Keeping one direction of a positive remainder for a Hulthén potential with exponential terms

(a) A particle in three dimensions has H = −∇² + V with V = −10/(e^r − 1) + 2e^(−r) − e^(−2r) (ħ²/2m = 1). E₀ is its lowest energy. Compare V with a solvable potential, then improve that bound by the Cauchy–Schwarz inequality.
(b) As in (a), with V = −10/(e^r − 1) + 10e^(−r) − e^(−2r).
(c) As in (a), with V = −10/(e^r − 1) + 16e^(−r) − e^(−2r).

Bounds are rounded outwards (lower ones down, upper ones up). Percentages come from the rounded numbers as printed.

(a) The ground state has no node, so work among s states. On u = rψ, with u(0) = 0, H acts as −u″ + Vu. Put z = 1 − e^(−r) ∈ (0, 1), so that z′ = 1 − z and V = −10/z + 11 − z².

With the Hulthén potential V₀ = −10/z, H₀ has levels eₙ = −(10 + (n + 1)²)²/(2n + 2)² while (n + 1)² < 10, and a continuum from −10. It has φ = z e^(−9r/2) at energy e₀ = −121/4 and a gap Δ = 18 above it. The remainder P = V − V₀ − 10 is nonnegative,
  V − V₀ − 10 = 1 − z² ≥ 0
and dropping it gives E₀ ≥ −121/4 + 10 = −81/4.

Keep instead P ≥ |Pφ⟩⟨Pφ|/⟨P⟩ and H₀ ≥ e₀ + Δ(1 − |φ⟩⟨φ|). Their sum exceeds e₀ by at least the lower eigenvalue δ of a 2 × 2 matrix on the span of φ and Pφ, with trace Δ + ⟨P²⟩/⟨P⟩ and determinant Δ⟨P⟩. Averaging over the normalized φ², ⟨zⁿ⁺¹⟩/⟨zⁿ⟩ = (n + 3)/(n + 12), so ⟨z²⟩ = 1/13 and ⟨z⁴⟩ = 1/91. Then
  ⟨P⟩ = ⟨1 − z²⟩ = 1 − 1/13 = 12/13
  ⟨P²⟩ = ⟨1 − 2z² + z⁴⟩ = 1 − 2/13 + 1/91 = 6/7
  trace = 18 + (6/7)/(12/13) = 265/14 and determinant = 216/13
so E₀ ≥ −81/4 + δ = −81/4 + 265/28 − √((265/28)² − 216/13) > −19.327220. From above, φ itself gives E₀ ≤ −81/4 + 12/13 = −1005/52 < −19.326923.

So −19.327220 ≤ E₀ ≤ −19.326923, a gap of 0.0015% of the binding energy. Numerically (uncertified) E₀ ≈ −19.3271492. On the same scale the lower bounds −20.250000 and −19.327220 miss it by 4.8% and 0.00037%, and the upper by 0.0012%. The projection recovers 99.99% of what dropping P lost.

(b) Put z = 1 − e^(−r) ∈ (0, 1), so that z′ = 1 − z and V = −10/z + 19 − 8z − z².

With the Hulthén potential V₀ = −10/z, H₀ has levels eₙ = −(10 + (n + 1)²)²/(2n + 2)² while (n + 1)² < 10, and a continuum from −10. It has φ = z e^(−9r/2) at energy e₀ = −121/4 and a gap Δ = 18 above it. The remainder P = V − V₀ − 10 is nonnegative,
  V − V₀ − 10 = 9 − 8z − z² = (1 − z)(9 + z) ≥ 0
and dropping it gives E₀ ≥ −121/4 + 10 = −81/4.

Averaging over the normalized φ², ⟨zⁿ⁺¹⟩/⟨zⁿ⟩ = (n + 3)/(n + 12), so ⟨z⟩ = 1/4, ⟨z²⟩ = 1/13, ⟨z³⟩ = 5/182 and ⟨z⁴⟩ = 1/91. Then
  ⟨P⟩ = ⟨9 − 8z − z²⟩ = 9 − 2 − 1/13 = 90/13
  ⟨P²⟩ = ⟨81 − 144z + 46z² + 16z³ + z⁴⟩ = 81 − 36 + 46/13 + 40/91 + 1/91 = 4458/91
  trace = 18 + (4458/91)/(90/13) = 2633/105 and determinant = 1620/13
so E₀ ≥ −81/4 + δ = −81/4 + 2633/210 − √((2633/210)² − 1620/13) > −13.421. From above, φ itself gives E₀ ≤ −81/4 + 90/13 = −693/52 < −13.326.

Take u = (1 − z/3)φ with φ = z e^(−4r), so that u′/φ = 1/z − 17/3 + 2z. Averaging over the normalized φ², ⟨zⁿ⁺¹⟩/⟨zⁿ⟩ = (n + 3)/(n + 11), so ⟨1/z²⟩ = 45, ⟨1/z⟩ = 5, ⟨z⟩ = 3/11, ⟨z²⟩ = 1/11, ⟨z³⟩ = 5/143 and ⟨z⁴⟩ = 15/1001. Then
  norm = ⟨1 − 2z/3 + z²/9⟩ = 1 − 2/11 + 1/99 = 82/99
  kinetic = ⟨1/z² − 34/(3z) + 325/9 − 68z/3 + 4z²⟩ = 45 − 170/3 + 325/9 − 68/11 + 4/11 = 1844/99
  potential = ⟨−10/z + 77/3 − 196z/9 + 58z²/9 − 2z³/9 − z⁴/9⟩ = −50 + 77/3 − 196/33 + 58/99 − 10/1287 − 5/3003 = −29726/1001
and E₀ ≤ (1844/99 − 29726/1001)/(82/99) = −49865/3731 < −13.365.

So −13.421 ≤ E₀ ≤ −13.365, a gap of 0.42% of the binding energy. Numerically (uncertified) E₀ ≈ −13.3704. On the same scale the lower bounds −20.250 and −13.421 miss it by 51% and 0.38%, and the upper bounds −13.326 and −13.365 by 0.33% and 0.040%. The projection recovers 99.3% of what dropping P lost.

(c) Put z = 1 − e^(−r) ∈ (0, 1), so that z′ = 1 − z and V = −10/z + 25 − 14z − z².

With the Hulthén potential V₀ = −10/z, H₀ has levels eₙ = −(10 + (n + 1)²)²/(2n + 2)² while (n + 1)² < 10, and a continuum from −10. It has φ = z e^(−9r/2) at energy e₀ = −121/4 and a gap Δ = 18 above it. The remainder P = V − V₀ − 10 is nonnegative,
  V − V₀ − 10 = 15 − 14z − z² = (1 − z)(15 + z) ≥ 0
and dropping it gives E₀ ≥ −121/4 + 10 = −81/4.

Averaging over the normalized φ², ⟨zⁿ⁺¹⟩/⟨zⁿ⟩ = (n + 3)/(n + 12), so ⟨z⟩ = 1/4, ⟨z²⟩ = 1/13, ⟨z³⟩ = 5/182 and ⟨z⁴⟩ = 1/91. Then
  ⟨P⟩ = ⟨15 − 14z − z²⟩ = 15 − 7/2 − 1/13 = 297/26
  ⟨P²⟩ = ⟨225 − 420z + 166z² + 28z³ + z⁴⟩ = 225 − 105 + 166/13 + 10/13 + 1/91 = 12153/91
  trace = 18 + (12153/91)/(297/26) = 20576/693 and determinant = 2673/13
so E₀ ≥ −81/4 + δ = −81/4 + 10288/693 − √((10288/693)² − 2673/13) > −9.25. From above, φ itself gives E₀ ≤ −81/4 + 297/26 = −459/52 < −8.82.

The state u = z e^(−ar) has ⟨zⁿ⁺¹⟩/⟨zⁿ⟩ = (n + 3)/(2a + n + 3), and kinetic energy a(a + 1). So ⟨H⟩ = a(a + 1) − 10(a + 1) + 25 − 42/(2a + 3) − 6/((a + 2)(2a + 3)), which has a minimum near a = 4.16, and a = 17/4 gives E₀ ≤ 357/16 − 105/2 + 25 − 84/23 − 48/575 = −82093/9200 < −8.92.

So −9.25 ≤ E₀ ≤ −8.92, a gap of 3.7% of the binding energy. Numerically (uncertified) E₀ ≈ −8.961. On the same scale the lower bounds −20.25 and −9.25 miss it by 126% and 3.2%, and the upper bounds −8.82 and −8.92 by 1.6% and 0.46%. The projection recovers 97% of what dropping P lost.